Four pairs in 12 levels of a triaxial oscillator, with constant pairing

A grain has 12 twofold levels at ε₁, …, ε₁₂ = 0, 1, 2, 3.5, 4.5, 5.5, 6.5, 8, 9, 10, 10, 11. With b_i† creating a pair in level i and n_i = b_i†b_i = 0 or 1, H = Σ 2ε_i n_i − Σ G_ij b_i†b_j, where G_ij = 0.8 for all i and j. Bound the lowest energy E of 8 electrons that are all paired (495 states).

Bounds are rounded outwards (lower ones down, upper ones up). Gaps come from the printed numbers.

The best single filling of four levels gives E ≤ 13 − 3.2 = 9.8. Second-order perturbation theory lowers that by 0.8²/2 + 0.8²/4 + 0.8²/5 + 0.8²/6 + … (32 terms) ≈ 2.119, to 7.681, which the bounds below show to be over E. ⟨H⟩ is linear in the positive matrix P_ij = ⟨b_i†b_j⟩ of trace 4, and a single pair's energies are ≥ −2.87, 1.07, 3.26, 6.06, …, so E ≥ 4·(−2.87) = −11.48. Yang's cap of 4·9/12 = 3 on P's eigenvalues gives E ≥ 3·(−2.87) + 1·1.07 ≥ −7.54.

Projected BCS gives E ≤ 4.124 and diagonalization gives E ≤ 4.052, a gain of 5.748 on the single filling, and gaps are shares of that. Minimizing ⟨H⟩ under more and more conditions that every state obeys (⪰ 0 marks a Gram matrix) gives lower bounds:
(1) P ⪰ 0, ⟨n_i⟩ ≤ 1 and Σ⟨n_i⟩ = 4 (78 moments, 5 s): E ≥ −9.522, gap 236%. This optimum has |P(1,2)| = 1.00, above √((1 − ⟨n₁⟩)(1 − ⟨n₂⟩)) = √((1 − 1.00)(1 − 1.00)), which (2) forbids.
(2) Holes, ⟨b_i b_j†⟩ ⪰ 0 (78 moments, 30 ms): E ≥ −1.900, gap 104%.
(3) Positive density matrices for all 66 sets of two levels (144 moments, 0.2 s): E ≥ −1.900, no gain to these digits.
(4) ⟨n_i n_j⟩ ⪰ 0 and Σ_j ⟨n_i n_j⟩ = 4⟨n_i⟩ (144 moments, 0.2 s): E ≥ 3.798, gap 4.4%.
(5) The 24 matrices ⟨m b_i†b_j + (1 − m) b_j b_i†⟩ ⪰ 0, with m = n_k or 1 − n_k and i, j ≠ k (144 moments, 0.2 s): E ≥ 3.798, no gain to these digits.
(6) Both halves of (5) separately, with Σ_(k≠i,j) ⟨n_k b_i†b_j⟩ = 3 P_ij for i ≠ j (804 moments, 0.7 s): E ≥ 3.821, gap 4.0%.
At (5), dropping (2) gives 3.781, (3) gives −0.885 and (4) gives 1.859.

Some of the moments at some of these optima (uncertified), beside the trial states':
optimum | (1) | (2) | (4) | (6) | projected BCS | diagonalization
⟨n₁⟩ | 1.00 | 0.50 | 0.88 | 0.88 | 0.87 | 0.88
⟨n₂⟩ | 1.00 | 0.50 | 0.83 | 0.83 | 0.83 | 0.83
⟨n₃⟩ | 0.88 | 0.50 | 0.76 | 0.76 | 0.75 | 0.75
⟨n₄⟩ | 0.35 | 0.50 | 0.54 | 0.54 | 0.54 | 0.54
⟨n₅⟩ | 0.22 | 0.50 | 0.33 | 0.33 | 0.34 | 0.34
⟨n₆⟩ | 0.15 | 0.50 | 0.21 | 0.21 | 0.22 | 0.21
⟨n₇⟩ | 0.11 | 0.35 | 0.14 | 0.14 | 0.15 | 0.14
⟨n₈⟩ | 0.08 | 0.20 | 0.09 | 0.09 | 0.09 | 0.09
⟨n₁₂⟩ | 0.04 | 0.09 | 0.04 | 0.04 | 0.04 | 0.04
P(4,1) | 0.59 | 0.50 | 0.16 | 0.17 | 0.19 | 0.18
P(4,3) | 0.55 | 0.50 | 0.23 | 0.24 | 0.25 | 0.24
P(4,5) | 0.28 | 0.50 | 0.37 | 0.34 | 0.29 | 0.30
P(4,6) | 0.23 | 0.50 | 0.27 | 0.27 | 0.25 | 0.25
P(4,12) | 0.12 | 0.21 | 0.11 | 0.11 | 0.12 | 0.12
P's top eigenvalue | 4.00 | 4.00 | 2.06 | 2.07 | 2.06 | 2.05

So E is 3.821 to 4.052, with the lower bound from step (6), whose own certificate isn't printed. Other sectors are bounded by separate runs of step (6) and of the trial states. With levels 4 and 5 blocked by single electrons (energy 3.5 + 4.5) and three pairs in the rest, the total is 9.790 to 9.831. Breaking that pair changes the energy by 5.738 to 6.010, against 1 without interaction. With levels 3 and 5 blocked by single electrons (energy 2 + 4.5) and three pairs in the rest, the total is 10.760 to 10.831. Breaking that pair changes the energy by 6.708 to 7.010, against 2.5 without interaction.